Enclosing the natural occupation numbers of cycloheptatriene

Cycloheptatriene, C₇H₈, has the SMILES C1=CC=CCC=C1, whose order numbers its heavy atoms. The conformer taken has these (x, y, z) in Å and their images under x → −x: C1 (−0.68, 0.38, −1.45), C3 (1.53, −0.21, −0.44), C4 (1.22, −0.34, 0.87), C5 (0, 0.31, 1.47), H on C1 (−1.18, 0.75, −2.34), H on C3 (2.49, −0.61, −0.79), H on C4 (1.88, −0.92, 1.52), H on C5 (0, 0.21, 2.56), H on C5 (0, 1.38, 1.23). Ĥ is the Coulomb Hamiltonian of 2 electrons (48 more are frozen) in 19 orbitals: 15a′² of Hartree–Fock (RHF) in cc-pVDZ, and the 18 virtual combinations closest to the STO-3G space. Its rounded integrals define a finite-basis problem, not the continuum one. Energies are in mEh, with totals counted from E(RHF) = −269.703 Eh. The lowest Fock levels are 15a′ −300, 11a″ 196, 16a′ 287, 12a″ 399 and 17a′ 514 (59% on H). Percentages are uncertified weights of orbitals on atoms (all H together) and, below, of vectors in excitations i → a of the RHF determinant (only the largest are listed).

ψ is the lowest of 100 ¹A′ states (in Cs), and n₁ ≥ … ≥ n₁₉ are the eigenvalues of its spin-summed one-electron density matrix. Given sharp floors L under its energy and β under the next level, bound them from the energies E and occupations of trial states φ: the normalized Møller–Plesset wavefunctions through a given order. Bounds are rounded outwards. Widths are taken from the printed bounds; other table entries, intermediate steps and diagnostics use unrounded values.

As an exception, sums of occupations come from their rounded bounds. The margin (±) from Weyl's inequality is rounded up.

The second ¹A′ level (85% 15a′ → 16a′), rounded down, is β = 379. A verified Cholesky factorization of Ĥ − β plus a rank-one term proves that only ψ lies below it (this step needs the whole matrix, and is not timed below). A converged Temple bound gives L ≈ −10.064. By Eckart, the angle between φ and ψ has sin²θ ≤ (E − L)/(β − L). Half of any orbital's occupation is a probability, sin²α, and no measurement separates two states by more than their angle, so α moves by at most θ. By min–max this holds for each n_k.

Order 1 lies 0.78403 above L, so θ ≤ arcsin √(0.78403/389.064) ≈ 0.04491. Its n₂ = 0.00726 has α = 0.0603, so ψ's lies between 2 sin²(0.0603 − θ) and 2 sin²(0.0603 + θ), in [0.0004, 0.0221]. Its n₁ = 1.9871 has α = 1.4904, so ψ's lies between 2 sin²(1.4904 − θ) and 2 sin²(1.4904 + θ), in [1.968, 1.998]. Weyl's inequality with the trace distance gives only n₂ = 0.0073 ± 0.0898, which does not even prove it positive. The last column divides by the uncertified true n₂ = 0.0173.
φ | dimension | ms to find φ | E − L | θ ≤ | true θ (uncertified) | n₁ of φ | of ψ | n₂ of φ | of ψ | width/n₂
RHF | 1 | <0.1 | 10.1 | 0.162 | 0.11 | 2 | [1.948, 2] | 0 | [0, 0.052] | 3.0
order 1 | 100 | 0.1 | 0.784 | 0.0450 | 0.036 | 1.9871 | [1.968, 1.998] | 0.0073 | [0.0004, 0.0221] | 1.3
order 2 | 100 | 0.1 | 0.123 | 0.0179 | 0.015 | 1.9800 | [1.972, 1.987] | 0.0127 | [0.007, 0.020] | 0.75
order 3 | 100 | 0.2 | 0.0262 | 0.00821 | 0.0071 | 1.9774 | [1.9737, 1.9808] | 0.0152 | [0.0124, 0.0182] | 0.34
order 4 | 100 | 0.2 | 0.00613 | 0.00397 | 0.0035 | 1.9763 | [1.9745, 1.9781] | 0.0163 | [0.0149, 0.0178] | 0.17
order 6 | 100 | 0.2 | 0.000364 | 0.000967 | 0.00086 | 1.9756 | [1.97520, 1.97606] | 0.0171 | [0.01670, 0.01742] | 0.042

With order 6's θ ≤ 0.000967, the largest occupations are:
occupation | φ's natural orbital | in φ | α | in ψ
n₁ | 100% 15a′ | 1.97563 | 1.46019 | [1.97520, 1.97606]
n₂ | 88% 11a″ | 0.01706 | 0.09248 | [0.01670, 0.01742]
n₃ | 99% 16a′ | 0.00560 | 0.05295 | [0.00539, 0.00581]
n₄ | 79% 12a″ | 0.00145 | 0.02696 | [0.00135, 0.00156]

The weak occupations, from n₂ on and including those not shown, add up to [0.0235, 0.0253], while 2 less the others gives [0.02394, 0.02480]. Between 0.02 and 1.98, a common rule for choosing active orbitals, lies n₁, and provably no others. Lowering L by 0.1 would widen n₂ to [0.011, 0.024], by 1 to [0.003, 0.041] and by 10 to [0, 0.124].